A ground-state bootstrap for the ANNNI chain

Each site n ∈ ℤ has a spin ½, with Pauli matrices Xₙ, Yₙ, Zₙ, and

H = Σₙ [−XₙXₙ₊₁ + 0.75 XₙXₙ₊₂ − 1.5 Zₙ].

Without a trial state, bound ⟨XₙXₙ₊₁⟩ and the energy per site, e, in every translation-invariant ground state.

Bounds are rounded outwards (lower ones down, upper ones up). Widths and percentages come from the printed bounds.

A ground state is stationary and no local operator A can lower its energy, so ⟨[H, A]⟩ = 0 and ⟨A†[H, A]⟩ ≥ 0. Here

[H, Xₙ] = 2i(−1.5Yₙ),
[H, Yₙ] = 2i(1.5Xₙ − Xₙ₋₁Zₙ − ZₙXₙ₊₁ + 0.75Xₙ₋₂Zₙ + 0.75ZₙXₙ₊₂),
[H, Zₙ] = 2i(Xₙ₋₁Yₙ + YₙXₙ₊₁ − 0.75Xₙ₋₂Yₙ − 0.75YₙXₙ₊₂).

A semidefinite program over locally translation-invariant density matrices on four spins gives only ⟨XₙXₙ₊₁⟩ ≥ −1. Each line adds one equation, or the real part of one inequality, rescaled and with its strings translated to the origin. It was picked for its gain and brevity, from up to 12 violated ones tried at that step. Its value at the previous optimum and the program's new bound follow. Any last steps that gained almost nothing are left out.
- A = 2Z₁ − iY₁X₂: ⟨6Z₁ + 26X₁X₂ − 23X₁X₃ + 6X₁X₄⟩ ≥ 8 (was −55.00), and now ⟨XₙXₙ₊₁⟩ ≥ −0.315.
- A = X₁ + iY₁: ⟨6Z₁ + 4X₁X₂ − 3X₁X₃⟩ ≥ 6 (was 2.66), and now ⟨XₙXₙ₊₁⟩ ≥ −0.110.
- A = X₁Y₂: ⟨4Z₁ − 6X₁X₂ + 6Y₁Y₂ − 3X₁X₂Z₃ + 4X₁Z₂X₃ − 3X₁Z₂X₄⟩ = 0 (was 4.24), and now ⟨XₙXₙ₊₁⟩ ≥ −0.049.

Starting afresh from ⟨XₙXₙ₊₁⟩ ≤ 1:
- A = Y₁Z₂ − iZ₁X₂ + Z₁Y₂: ⟨22Z₁ + 6X₁X₂ − 6Y₁Y₂ − 14X₁X₃ − 12X₁X₄ − 5X₁X₂Z₃ + 2X₁Z₂X₃ + 3X₁Z₂X₄ + 6X₁X₃Z₄⟩ ≥ 12 (was −20.00), and now ⟨XₙXₙ₊₁⟩ ≤ 0.633.
- A = 2X₁ + 2iY₁ + iZ₁Y₂: ⟨23Z₁ + 14X₁X₂ − 6Y₁Y₂ − 18X₁X₃ − 3X₁X₂Z₃ + 4X₁Z₂X₃ − 3X₁Z₂X₄⟩ ≥ 24 (was 15.97), and now ⟨XₙXₙ₊₁⟩ ≤ 0.460.
- A = Y₁X₂: ⟨4Z₁ − 6X₁X₂ + 6Y₁Y₂ + 4X₁Z₂X₃ − 3Z₁X₂X₃ − 3X₁Z₃X₄⟩ = 0 (was −3.91), and now ⟨XₙXₙ₊₁⟩ ≤ 0.327.

Starting afresh from e ≤ 2.126:
- A = Z₁ − 2iY₁X₂ + Y₁Y₂: ⟨64Z₁ + 66X₁X₂ − 6Y₁Y₂ − 24Z₁Z₂ − 58X₁X₃ + 12X₁X₄ − 13X₁X₂Z₃ + 8X₁Z₂X₃ + 3X₁Z₂X₄ + 12X₁X₃Z₄⟩ ≥ 40 (was −157.88), and now e ≤ −0.016.
- A = 2X₁ + iY₁: ⟨15Z₁ + 4X₁X₂ − 3X₁X₃⟩ ≥ 12 (was −2.41), and now e ≤ −1.141.
- A = 2X₂ + 2iY₂ + iY₁Z₂: ⟨23Z₁ + 14X₁X₂ − 6Y₁Y₂ − 18X₁X₃ + 4X₁Z₂X₃ − 3Z₁X₂X₃ − 3X₁Z₃X₄⟩ ≥ 24 (was 16.62), and now e ≤ −1.324.

The state may be averaged over complex conjugation and over the Pauli strings that commute with H, which settles many equations. With the remaining ones that fit the window (for single strings A within it), and the inequalities of all A on k adjacent spins, the bounds are as follows. Widths are those of e, relative to the estimate |e| ≈ 1.68338 from the trial state below.

spins | k | equations | ⟨XₙXₙ₊₁⟩ | e | width / |e| | time
3 | 1 | 0 | −0.132 to 0.435 | −1.796 to −1.499 | 18% | 0.06 s
4 | 2 | 2 | 0.013 to 0.308 | −1.721 to −1.579 | 8.4% | 0.08 s
5 | 3 | 14 | 0.121 to 0.242 | −1.715 to −1.625 | 5.3% | 0.4 s
6 | 3 | 68 | 0.128 to 0.228 | −1.69101 to −1.626 | 3.9% | 7 s

A matrix-product state of bond dimension 32 has ⟨XₙXₙ₊₁⟩ = 0.1786 and proves e ≤ −1.68338. On six spins:

conditions | ⟨XₙXₙ₊₁⟩
equations only | −0.837 to 0.577
equations, k = 1 | 0.085 to 0.288
equations, k = 2 | 0.111 to 0.242
equations, k = 3 | 0.128 to 0.228
e ≤ −1.68338 only | 0.117 to 0.242
equations, k = 3, e ≤ −1.68338 | 0.150 to 0.212

The interval from commutators, of width 0.100, is 1.3 times narrower than the one from the trial energy, of width 0.125. On six spins positivity alone gives e ≥ −1.69163, and commutators raise that to −1.69101, closing about 8% of its gap to −1.68338. Without a trial state, the best bounds are 0.128 ≤ ⟨XₙXₙ₊₁⟩ ≤ 0.228 and −1.69101 ≤ e ≤ −1.626. They come from the first table's row for six spins. The programs' certificates are not printed.